Bounds on He₄H₂⁸⁺ (line, R = 1.25 bohr) carried over from other molecules

Two electrons move in the continuum around fixed nuclei: He(1), He(2), He(3), H(1), H(2) and He(4) lie on a line in that order, with spacing R, where R = 1.25. In atomic units Ĥ = h₁ + h₂ + 1/r₁₂, with h = −∇²/2 − 2/r_He(1) − 2/r_He(2) − 2/r_He(3) − 1/r_H(1) − 1/r_H(2) − 2/r_He(4). Energies omit the nuclear repulsion, 1/1.25 + 2·2/1.25 + 2·4/1.25 + 3·2/2.5 + 4/2.5 + 2·2/3.75 + 4/3.75 + 2/5 + 4/5 + 4/6.25 ≈ 18.373. The point group is C∞v, of whose rotations about the z axis only multiples of 45° are used to sort the states. How well do certified results for other charges and sizes bound the energy E of its lowest singlet and triplet, with no new integral?

Bounds are rounded outwards (lower ones down, upper ones up), with L/κ and its weighted sum rounded down and the cost of missing charge up. Percentages come from the printed numbers.

Let another molecule have the certified lower bound L, and fit on some of these centres when enlarged κ times. Scaling gives κT − ΣZ/r + 1/r₁₂ ≥ L/κ with its charges Z, where T is the kinetic energy. From a library of solved molecules of comparable charge and size, a linear program picks some, with weights w that use no more repulsion than Ĥ has (Σw ≤ 1), and leave a share t = 1 − Σwκ ≥ 0 of T. If charges totalling z are missing once w is rounded down, they and tT are bounded like a hydrogenic atom, which costs z²/t for singlets and 5z²/(8t) for triplets. Then E is at least Σ wL/κ less that cost. Each row names a molecule, its charges and the centres that it is put on, and κ is the first two centres' distance here over that in the molecule (rounded up if irrational).

singlets of diatomics | L | κ | Z at He(1) | Z at He(2) | Z at He(3) | Z at H(1) | Z at H(2) | Z at He(4) | L/κ | w
Li₂⁴⁺ (3, 3) on H(2), He(4) | −11.539 | 1.25/2 = 0.625 | 0 | 0 | 0 | 0 | 3 | 3 | −18.463 | 4/21
C₂¹⁰⁺ (6, 6) on He(1), He(2) | −44.857 | 1.25/1.25 = 1 | 6 | 6 | 0 | 0 | 0 | 0 | −44.857 | 1/6
C₂¹⁰⁺ (6, 6) on He(2), He(3) | −44.857 | 1.25/1.25 = 1 | 0 | 6 | 6 | 0 | 0 | 0 | −44.857 | 1/6
C₂¹⁰⁺ (6, 6) on H(2), He(4) | −44.857 | 1.25/1.25 = 1 | 0 | 0 | 0 | 0 | 6 | 6 | −44.857 | 1/14
N₂¹²⁺ (7, 7) on He(1), He(3) | −57.682 | 2.5/1.5 = 5/3 | 7 | 0 | 7 | 0 | 0 | 0 | −34.610 | 1/7
N₂¹²⁺ (7, 7) on H(1), He(4) | −57.682 | 2.5/1.5 = 5/3 | 0 | 0 | 0 | 7 | 0 | 7 | −34.610 | 1/7
weighted sum |  | 1 | 2 | 2 | 2 | 1 | 1 | 2 | −31.5618 | 37/42

No charge is missing, so E ≥ −31.5618.

singlets of up to five centres | L | κ | Z at He(1) | Z at He(2) | Z at He(3) | Z at H(1) | Z at H(2) | Z at He(4) | L/κ | w
B₃¹³⁺ (5, 5, 5) on He(1), He(2), He(3) | −42.865 | 1.25/1 = 1.25 | 5 | 5 | 5 | 0 | 0 | 0 | −34.292 | 0.028
Be₄¹⁴⁺ (4, 4, 4, 4) on He(2), He(3), H(2), He(4) | −35.017 | 1.25/0.8 = 1.5625 | 0 | 4 | 4 | 0 | 4 | 4 | −22.411 | 0.164
LiHe₂H⁶⁺ (3, 1, 2, 2) on He(4), H(2), H(1), He(3) | −9.972 | 1.25/2 = 0.625 | 0 | 0 | 2 | 2 | 1 | 3 | −15.956 | 0.314
LiHe₂H⁶⁺ (3, 2, 1, 2) on He(1), He(2), He(3), H(1) | −10.540 | 1.25/2 = 0.625 | 3 | 2 | 1 | 2 | 0 | 0 | −16.864 | 0.048
LiHe₂H⁶⁺ (3, 2, 2, 1) on He(1), He(2), He(3), H(1) | −10.743 | 1.25/2 = 0.625 | 3 | 2 | 2 | 1 | 0 | 0 | −17.189 | 0.248
BeH₄⁶⁺ (4, 1, 1, 1, 1) on He(4), H(2), H(1), He(3), He(2) | −16.446 | 1.25/1.5 = 5/6 | 0 | 1 | 1 | 1 | 1 | 4 | −19.736 | 0.026
Be₂⁶⁺ (4, 4) on He(1), He(4) | −18.805 | 6.25/2.5 = 2.5 | 4 | 0 | 0 | 0 | 0 | 4 | −7.522 | 0.073
NC¹¹⁺ (7, 6) on He(1), He(2) | −56.939 | 1.25/1 = 1.25 | 7 | 6 | 0 | 0 | 0 | 0 | −45.552 | 0.096
weighted sum |  | 299/300 | 1.992 | 1.99 | 1.994 | 0.998 | 0.996 | 1.994 | −20.1534 | 0.997

With z = 0.008 + 0.01 + 0.006 + 0.002 + 0.004 + 0.006 and t = 1/300, E ≥ −20.1534 − 0.3888 = −20.5422.

singlets of up to six centres | L | κ | Z at He(1) | Z at He(2) | Z at He(3) | Z at H(1) | Z at H(2) | Z at He(4) | L/κ | w
He₅H⁹⁺ (2, 2, 2, 1, 2, 2) on He(1), He(2), He(3), H(1), H(2), He(4) | −12.810 | 1.25/1.25 = 1 | 2 | 2 | 2 | 1 | 2 | 2 | −12.810 | 1
weighted sum |  | 1 | 2 | 2 | 2 | 1 | 2 | 2 | −12.8100 | 1

No charge is missing (and a surplus only lowers the bound), so E ≥ −12.8100. From above, the library's best singlet trial function for this shape, that of He₅H⁹⁺ (2, 2, 2, 2, 1, 2) on He(1), He(2), He(3), H(1), H(2), He(4), with κ = 1, has T ≤ 3.951, 1/r₁₂ ≤ 0.764 and Σ1/r ≥ 1.058 at He(1), 2.266 at He(2), 2.787 at He(3), 1.981 at H(1), 0.886 at H(2) and 0.549 at He(4), so E ≤ 3.951 + (0.764 − 2·1.058 − 2·2.266 − 2·2.787 − 1.981 − 0.886 − 2·0.549) ≤ −11.472.

triplets of diatomics | L | κ | Z at He(1) | Z at He(2) | Z at He(3) | Z at H(1) | Z at H(2) | Z at He(4) | L/κ | w
BeLi⁵⁺ (4, 3) on He(4), H(2) | −15.518 | 1.25/2 = 0.625 | 0 | 0 | 0 | 0 | 3 | 4 | −24.829 | 0.307
C₂¹⁰⁺ (6, 6) on He(1), He(2) | −44.837 | 1.25/1.25 = 1 | 6 | 6 | 0 | 0 | 0 | 0 | −44.837 | 0.153
C₂¹⁰⁺ (6, 6) on He(2), He(3) | −44.837 | 1.25/1.25 = 1 | 0 | 6 | 6 | 0 | 0 | 0 | −44.837 | 0.141
N₂¹²⁺ (7, 7) on He(1), He(3) | −57.681 | 2.5/1.5 = 5/3 | 7 | 0 | 7 | 0 | 0 | 0 | −34.609 | 0.153
N₂¹²⁺ (7, 7) on He(2), H(1) | −57.681 | 2.5/1.5 = 5/3 | 0 | 7 | 0 | 7 | 0 | 0 | −34.609 | 0.032
N₂¹²⁺ (7, 7) on He(3), H(2) | −57.681 | 2.5/1.5 = 5/3 | 0 | 0 | 7 | 0 | 7 | 0 | −34.609 | 0.01
N₂¹²⁺ (7, 7) on H(1), He(4) | −57.681 | 2.5/1.5 = 5/3 | 0 | 0 | 0 | 7 | 0 | 7 | −34.609 | 0.109
weighted sum |  | 23821/24000 | 1.989 | 1.988 | 1.987 | 0.987 | 0.991 | 1.991 | −31.3258 | 0.905

With z = 0.011 + 0.012 + 0.013 + 0.013 + 0.009 + 0.009 and t = 179/24000, E ≥ −31.3258 − 0.3762 = −31.7020.

triplets of up to five centres | L | κ | Z at He(1) | Z at He(2) | Z at He(3) | Z at H(1) | Z at H(2) | Z at He(4) | L/κ | w
B₃¹³⁺ (5, 5, 5) on He(1), He(2), He(3) | −41.816 | 1.25/1 = 1.25 | 5 | 5 | 5 | 0 | 0 | 0 | −33.453 | 0.021
CHeH⁷⁺ (6, 1, 2) on He(4), H(1), He(2) | −24.602 | 2.5/1.5 = 5/3 | 0 | 2 | 0 | 1 | 0 | 6 | −14.762 | 0.021
Be₄¹⁴⁺ (4, 4, 4, 4) on He(2), He(3), H(2), He(4) | −35.015 | 1.25/0.8 = 1.5625 | 0 | 4 | 4 | 0 | 4 | 4 | −22.410 | 0.175
LiHe₂H⁶⁺ (3, 2, 1, 2) on He(1), He(2), He(3), H(1) | −10.073 | 1.25/2 = 0.625 | 3 | 2 | 1 | 2 | 0 | 0 | −16.117 | 0.257
LiHe₂H⁶⁺ (3, 2, 2, 1) on He(1), He(2), He(3), H(1) | −10.476 | 1.25/2 = 0.625 | 3 | 2 | 2 | 1 | 0 | 0 | −16.762 | 0.167
BeH₄⁶⁺ (4, 1, 1, 1, 1) on He(1), He(2), He(3), H(1), H(2) | −12.842 | 1.25/1.5 = 5/6 | 4 | 1 | 1 | 1 | 1 | 0 | −15.411 | 0.004
BeH₄⁶⁺ (4, 1, 1, 1, 1) on He(4), H(2), H(1), He(3), He(2) | −12.842 | 1.25/1.5 = 5/6 | 0 | 1 | 1 | 1 | 1 | 4 | −15.411 | 0.292
NeB¹³⁺ (10, 5) on He(1), He(3) | −76.907 | 2.5/1 = 2.5 | 10 | 0 | 5 | 0 | 0 | 0 | −30.763 | 0.06
weighted sum |  | 1913/1920 | 1.993 | 1.991 | 1.992 | 0.998 | 0.996 | 1.994 | −18.2831 | 0.997

With z = 0.007 + 0.009 + 0.008 + 0.002 + 0.004 + 0.006 and t = 7/1920, E ≥ −18.2831 − 0.2222 = −18.5053.

triplets of up to six centres | L | κ | Z at He(1) | Z at He(2) | Z at He(3) | Z at H(1) | Z at H(2) | Z at He(4) | L/κ | w
He₅H⁹⁺ (2, 2, 2, 1, 2, 2) on He(1), He(2), He(3), H(1), H(2), He(4) | −12.762 | 1.25/1.25 = 1 | 2 | 2 | 2 | 1 | 2 | 2 | −12.762 | 1
weighted sum |  | 1 | 2 | 2 | 2 | 1 | 2 | 2 | −12.7620 | 1

No charge is missing (and a surplus only lowers the bound), so E ≥ −12.7620. From above, the library's best triplet trial function for this shape, that of He₅H⁹⁺ (2, 2, 2, 2, 1, 2) on He(1), He(2), He(3), H(1), H(2), He(4), with κ = 1, has T ≤ 4.433, 1/r₁₂ ≤ 0.509 and Σ1/r ≥ 1.212 at He(1), 2.374 at He(2), 2.248 at He(3), 2.170 at H(1), 0.956 at H(2) and 0.567 at He(4), so E ≤ 4.433 + (0.509 − 2·1.212 − 2·2.374 − 2·2.248 − 2.170 − 0.956 − 2·0.567) ≤ −10.986.

Solving this system directly shows the losses. In brackets is each bound's distance from the direct upper bound, relative to the ionization energy (the ion's ground energy, from a separate trial function, less this level's upper bound: −6.520 + 12.047 = 5.527 for ¹Σ⁺, −6.520 + 11.582 = 5.062 for ³Σ⁺):

spin | direct enclosure | direct, without electron repulsion | carried lower bounds | carried upper bound
singlet | [−12.048386, −12.047602] | −13.044 (18%) | −31.5618 (353%), −20.5422 (154%), −12.8100 (14%) | −11.472 (10%)
triplet | [−11.58363, −11.58226] | −12.190 (12%) | −31.7020 (397%), −18.5053 (137%), −12.7620 (23%) | −10.986 (12%)